Ground state of 14 particles with the Riesz repulsion 1/r² on a sphere under gravity

14 identical classical particles lie on the sphere ρ² + z² = 1, each with the energy U = 5(1 + z) (ρ is the distance from the z axis). Each of the 91 pairs adds v = 1/r², with r the straight-line distance. Enclose the lowest energy E₀ over all configurations.

Bounds are rounded outwards (lower ones down, upper ones up). Gaps come from the printed bounds.

The tangent in r² at r = 1.47 gives v ≥ 0.92554 − 0.21416r² (rounded outwards). All points lie in a ball of squared radius 1, so Σ_pairs r² ≤ 196, while U ≥ 0, and E₀ ≥ 42.2.

The best of 600 numerical descents (point group Cs), with its particles grouped by place on the meridian, and with distances and energies from the unrounded positions:
particles | ρ | z | azimuths φ (°) | nearest r | ΣU | Σv within
1 | 0.838 | 0.545 | 0 | 0.911 | 7.726 | 0
3 | 0.94 to 0.97 | 0.26 to 0.35 | 110 180 250 | 0.88 to 0.92 | 19.310 | 1.954
2 | 0.995 | −0.102 | 54 306 | 0.87 | 8.985 | 0.386
5 | 0.8 to 0.93 | −0.6 to −0.36 | 0 101 153 207 259 | 0.73 to 0.8 | 12.613 | 8.182
2 | 0.551 | −0.835 | 43 317 | 0.729 | 1.653 | 1.799
1 | 0.284 | −0.959 | 180 | 0.793 | 0.206 | 0
Pairs between rows add 54.727. The total, verified and rounded up, gives E₀ ≤ 117.541.

Let K(x, x′) = Σ_m K_m(s, s′) cos m(φ − φ′), s being the place on the meridian. If each K_m is a positive semidefinite form in a few functions of s, then Σ_ij K, with i = j included, is a sum of squares. Subtracting it and sharing the one-body terms among the pairs gives E₀ ≥ 91 min [v − 2K(x, x′) + W(x) + W(x′)] with W = [U − K(x, x)]/13. With functions adapted to the trial configuration above, a semidefinite program picks K at sampled positions, and the minimum is then bounded rigorously on small cells that cover all positions. Its dual, the relaxed optimum, is a pair distribution that no configuration need have. The table gives its (uncertified) particle count and mean z in zones cut midway between the rows above, omitting zones with under 0.01 and merging neighbours whose means nearly coincide. Gaps are relative to 14a|v′(a)| = 44.1, with a = 0.797 the median nearest distance.
functions for m = 0, 1, … | relaxed optimum | lower bound | gap | seconds
4 2 1 | 0.98 at 0.69, 1.37 at 0.22, 0.63 at −0.06, 8.69 at −0.55, 1.9 at −0.82, 0.43 at −0.94 | 103.7 | 31% | 4.9
5 3 2 1 | 0.74 at 0.73, 2.03 at 0.16, 3.4 at −0.15, 4.31 at −0.55, 2.87 at −0.82, 0.65 at −0.96 | 111.75 | 13% | 6.5
7 5 3 3 2 1 | 0.97 at 0.64, 1.82 at 0.3, 2.69 at −0.09, 3.95 at −0.37, 4.49 at −0.84, 0.08 at −0.95 | 115.37 | 4.9% | 9.4
10 7 6 5 4 3 3 2 | 0.08 at 0.52, 4.07 at 0.32, 1.62 at −0.08, 5.26 at −0.48, 2.97 at −0.89 | 117.254 | 0.65% | 12
13 11 9 8 7 6 5 4 3 3 2 | 0.13 at 0.51, 3.82 at 0.33, 1.78 at −0.07, 5.21 at −0.47, 1.71 at −0.84, 1.35 at −0.93 | 117.309 | 0.53% | 15

Of the best kernel's gap of 0.232 (with shares from unrounded values), 30% is the trial's Σ_ij K, led by m = 1 (14%), m = 0 (6%) and m = 4 (3%). Passing from sampled positions to whole cells loses 20%, and the rest is pairs above the minimum.

The number n of particles with z > cos(11π/32) ≈ 0.471 is 1 in the trial and 0.07 in the best kernel's relaxed optimum. Adding up the table's zones by their means would give 0.13, but the cut runs through a zone. Once n is fixed, pairs with two, one or no particles there can have separate minima. For n = 1 a new kernel gives 13 × 1.289965 + 78 × 1.289054 ≥ 117.315. One more kernel is made for n = 0 and one for n = 2 to 14 together (44 s in all), and each n takes the best bound from any kernel, the earlier ones included:
n | E, at least
0 | 117.311
1 | 117.315
2 | 117.335
3 | 117.365
4 | 117.393
5 | 117.419
6 | 117.445
7 | 117.469
8 | 117.492
9 | 117.513
10 | 117.533
11 to 14 | 117.552
Bounds above 117.541 rule out all but n = 0 to 10 for a ground state. In all, 117.311 ≤ E₀ ≤ 117.541, a gap of 0.52% against the tangent's 171%.